Bounds on the lowest ²Σ⁺ and ⁴Π levels of CHeH⁶⁺ (line, R = 0.5 bohr)

Three electrons move in the continuum around fixed nuclei: C, H and He lie on a line in that order, with spacing R, where R = 0.5. In atomic units Ĥ = h₁ + h₂ + h₃ + 1/r₁₂ + 1/r₁₃ + 1/r₂₃, with h = −∇²/2 − 6/r_C − 1/r_H − 2/r_He. Energies omit the nuclear repulsion, 2/0.5 + 6/0.5 + 12/1 = 28. The point group is C∞v, of whose rotations about the z axis only multiples of 45° are used to sort the states. In each of the sectors ²Σ⁺ (totally symmetric) and ⁴Π (transforming like x), the levels are E₀ ≤ E₁ ≤ …, with each multiplet counted once. Enclose E₀.

Bounds are rounded outwards (lower ones and ρ down, upper ones up). Percentage gaps come from the printed numbers.

The simplest bound unites the centres. With the hydrogen-like g_A = −∇²/2 − 9/r_A, h = (2/3)g_C + (1/9)g_H + (2/9)g_He, so dropping the repulsion and filling each g's shells gives at least −91.125 for doublets (1s² 2s) and −60.75 for quartets (1s 2s 2p). The states of h below −1.96 are counted by the eigenvalues above 1 of its Birman–Schwinger kernel. Expanding that in 1950 Sturmians, with a bound on the rest, shows that eigenvalue number 31 is at most 0.965, so there are only 30: 10×σ + 6×π + 3×δ + φ. Gaussian orbitals |i⟩ approximate those, and 4×σ + 2×π more allow for correlation. Bounds on their residuals prove h ≥ Σ eᵢ|i⟩⟨i| − 1.96(1 − P), where P projects on all 38. These are the main ones used below, with their radius about the centre of charge, their mean inverse distance from each kind of centre (which shows where they sit) and their e:

orbital | √⟨r²⟩ | ⟨1/r_C⟩ | ⟨1/r_H⟩ | ⟨1/r_He⟩ | e
1σ | 0.387 | 5.98 | 2.07 | 1.02 | −22.050
2σ | 0.682 | 1.64 | 2.52 | 2.27 | −10.317
1π | 0.805 | 1.65 | 1.44 | 0.99 | −7.657
3σ | 1.05 | 1.62 | 1.09 | 0.73 | −6.854
4σ | 1.0 | 1.33 | 1.41 | 1.78 | −5.655
2π | 1.3 | 0.96 | 1.00 | 1.02 | −4.537
5σ | 1.5 | 0.85 | 1.02 | 0.92 | −4.432
1δ | 1.4 | 0.85 | 0.84 | 0.73 | −4.025
3π | 1.8 | 0.81 | 0.75 | 0.60 | −3.732
1φ | 2.2 | 0.52 | 0.52 | 0.49 | −2.418

Without repulsion a configuration has its bare energy, the sum of its e. Bazley's projection restores part of the repulsion: by Cauchy–Schwarz, 1/r₁₂ is at least the operator that is (Q r₁₂ Q)⁻¹ on a set Q of orbital pairs and 0 elsewhere. One use of it is to split Ĥ into pairs, as half the sum of hᵢ + hⱼ + 2/rᵢⱼ. Each term is then above −29.817 (³Σ⁺) as a triplet and −37.772 (¹Σ⁺) as a singlet. That gives (3/4)(−29.817 − 37.772) ≥ −50.692 for doublets, which have on average 3/2 pairs of each kind, and (3/2)(−29.817) ≥ −44.726 for quartets, whose three pairs are all triplets. With the three projected repulsions kept together, a state with an electron outside P is only known to lie above the other two electrons' bound plus that electron's −1.96. That is a ceiling on the bounds, at −40.851 − 1.96 = −42.811 for doublets and −31.057 − 1.96 = −33.017 for quartets. With all pairs in Q, the sectors with the lowest bounds are:

sector | lowest configuration | bare | configurations | E₀ ≥
²Σ⁺ | (1σ)² 2σ | −22.050 − 22.050 − 10.317 = −54.417 | 2189 | −48.531
²Π | (1σ)² 1π | −22.050 − 22.050 − 7.657 = −51.757 | 3086 | −45.801
²Δ | (1σ)² 1δ | −22.050 − 22.050 − 4.025 = −48.125 | 2243 | −43.388
²Φ | (1σ)² 1φ | −22.050 − 22.050 − 2.418 = −46.518 | 1483 | ceiling
⁴Π | 1σ 2σ 1π | −22.050 − 10.317 − 7.657 = −40.024 | 1444 | −36.339
⁴Σ⁺ | 1σ 2σ 3σ | −22.050 − 10.317 − 6.854 = −39.221 | 906 | −35.891
⁴Δ | 1σ 2σ 1δ | −22.050 − 10.317 − 4.025 = −36.392 | 1030 | −33.645
⁴Σ⁻ | 1σ (1π)² | −22.050 − 7.657 − 7.657 = −37.364 | 710 | −33.638
⁴Φ | 1σ 2σ 1φ | −22.050 − 10.317 − 2.418 = −34.785 | 674 | ceiling

The next bare energies in ²Σ⁺ are (1σ)² 3σ at −50.954, (1σ)² 4σ at −49.755 and (1σ)² 5σ at −48.532. The next bare energies in ⁴Π are 1σ 2σ 2π at −36.904, 1σ 1π 3σ at −36.561 and 1σ 2σ 3π at −36.099. With Q limited to pairs of the lowest orbitals (20 s in all), the ceiling and the first two levels' bounds are:

orbitals | ²Σ⁺ ceiling | E₀ ≥ | E₁ ≥ | ⁴Π ceiling | E₀ ≥ | E₁ ≥
2 | −43.278 | −49.241 | −48.173 | −33.158 | −38.856 | −36.563
4 | −43.269 | −49.231 | −48.164 | −33.158 | −36.674 | −35.736
5 | −43.220 | −49.166 | −46.916 | −33.143 | −36.652 | −35.721
8 | −43.194 | −49.068 | −45.850 | −33.100 | −36.583 | −34.873
13 | −43.183 | −49.034 | −45.830 | −33.090 | −36.522 | −34.106
18 | −43.163 | −48.999 | −45.760 | −33.080 | −36.510 | −34.081
30 | −43.153 | −48.981 | −45.733 | −33.076 | −36.486 | −34.052
34 | −43.104 | −48.867 | −45.674 | −33.043 | −36.433 | −33.994
38 | −42.811 | −48.531 | −45.276 | −33.017 | −36.339 | −33.954

For a normalized ψ of K symmetrized correlated Gaussians, λ = ⟨Ĥ⟩ is an upper bound and r = (Ĥ − λ)ψ is the residual. If λ < ρ ≤ E₁, then (Ĥ − E₀)(Ĥ − ρ) ≥ 0, which gives Temple's E₀ ≥ λ − ‖r‖²/(ρ − λ). Even with half its kinetic energy, h is certified to stay above −43. So with T the electrons' kinetic energy and any s > 0, Ĥ + c ≥ (T + s)/2 for c = 129 + s/2. Dividing the product by Ĥ + c discounts the residual's short wavelengths, and gives the weighted bound E₀ ≥ λ − μ(ρ + c)/(ρ − λ) for a certified μ ≥ 2⟨r|(T + s)⁻¹|r⟩. Both norms are rounded up far enough to cover the rounding of λ.

²Σ⁺ has ρ = −45.28, s = 50 and c = 154:

K | λ | ‖r‖² | μ | Temple's bound | weighted bound | seconds
4 | −47.561 | 446 | 0.662 | −243.1 | −79.115 | 0.1
8 | −47.897 | 228 | 0.260 | −135.1 | −58.699 | 0.3
16 | −48.049 | 225 | 0.139 | −129.4 | −53.507 | 0.8
32 | −48.117 | 139 | 0.0482 | −97.2 | −49.965 | 2.2
64 | −48.137 | 65.7 | 0.0122 | −71.2 | −48.602 | 7.1
128 | −48.142 | 41.4 | 0.00276 | −62.7 | −48.247 | 26
256 | −48.1436 | 15.6 | 0.000432 | −53.60 | −48.1601 | 110

In the last row ρ − λ = 2.8636, so the weighted bound subtracts 0.000432·108.72/2.8636 ≤ 0.0165.

⁴Π has ρ = −33.96, s = 50 and c = 154 (its Gaussians also reach ⁴Φ, which Bazley's bound puts above −33.017):

K | λ | ‖r‖² | μ | Temple's bound | weighted bound | seconds
4 | −35.641 | 289 | 0.550 | −207.6 | −74.917 | 0.2
8 | −35.988 | 195 | 0.273 | −132.2 | −52.148 | 0.5
16 | −36.169 | 163 | 0.134 | −110.0 | −43.451 | 1.4
32 | −36.242 | 94.5 | 0.0444 | −77.7 | −38.578 | 4.5
64 | −36.264 | 46.2 | 0.0141 | −56.4 | −36.999 | 14
128 | −36.270 | 25.5 | 0.00380 | −47.4 | −36.468 | 50
256 | −36.2722 | 18.5 | 0.000919 | −44.28 | −36.3200 | 200

In the last row ρ − λ = 2.3122, so the weighted bound subtracts 0.000919·120.04/2.3122 ≤ 0.0478.

Here are the lower bounds together. In brackets is each one's gap to the best upper bound, relative to the ionization energy (the ion's ground energy, from a separate trial function, less this level's upper bound: −40.512 + 48.143 = 7.631 for ²Σ⁺) and the mean electron repulsion (3.547 for ⁴Π).

method | ²Σ⁺ | ⁴Π
united centres | −91.125 (563%) | −60.75 (690%)
bare | −54.417 (82%) | −40.024 (106%)
pairs | −50.692 (33%) | −44.726 (238%)
Bazley, 38 orbitals | −48.531 (5.1%) | −36.339 (1.9%)
Temple | −53.60 (72%) | −44.28 (226%)
weighted | −48.1601 (0.22%) | −36.3200 (1.3%)
E₀ ∈ | [−48.1601, −48.1436] | [−36.3200, −36.2722]

⁴Π − ²Σ⁺ is in [11.8236, 11.8879], and the first row whose bound on ⁴Π proves that order is "bare". Adding 28 for the centres puts ²Σ⁺ above −20.161, at least 14.186 above separated ground-state C⁴⁺ + He⁺ + H⁺ (at most −(6 − 5/16)² − 2 ≤ −34.347, by a screened 1s² trial function). Adding 28 for the centres puts ⁴Π above −8.320, at least 12.180 above separated ground-state C⁵⁺ + He⁺ + H (−18 − 2 − 1/2 = −20.5). The lowest doublet is ²Σ⁺, as the same methods give ²Π ≥ −45.801, ²Δ ≥ −43.388 and at least −42.811 in every other sector. The lowest quartet is ⁴Π, as the same methods give ⁴Σ⁺ ≥ −35.891, ⁴Δ ≥ −33.645, ⁴Σ⁻ ≥ −33.638 and at least −33.017 in every other sector. The last trial functions have these means, which are not bounds (Σ runs over the electrons or their pairs, and equivalent centres are averaged):

state | kinetic energy | r₁₂ | Σ1/rᵢⱼ | Σ1/r_C | Σ1/r_H | Σ1/r_He
²Σ⁺ | 37.681 | 0.766 | 5.931 | 12.739 | 6.338 | 4.492
⁴Π | 27.732 | 1.01 | 3.547 | 8.866 | 5.680 | 4.338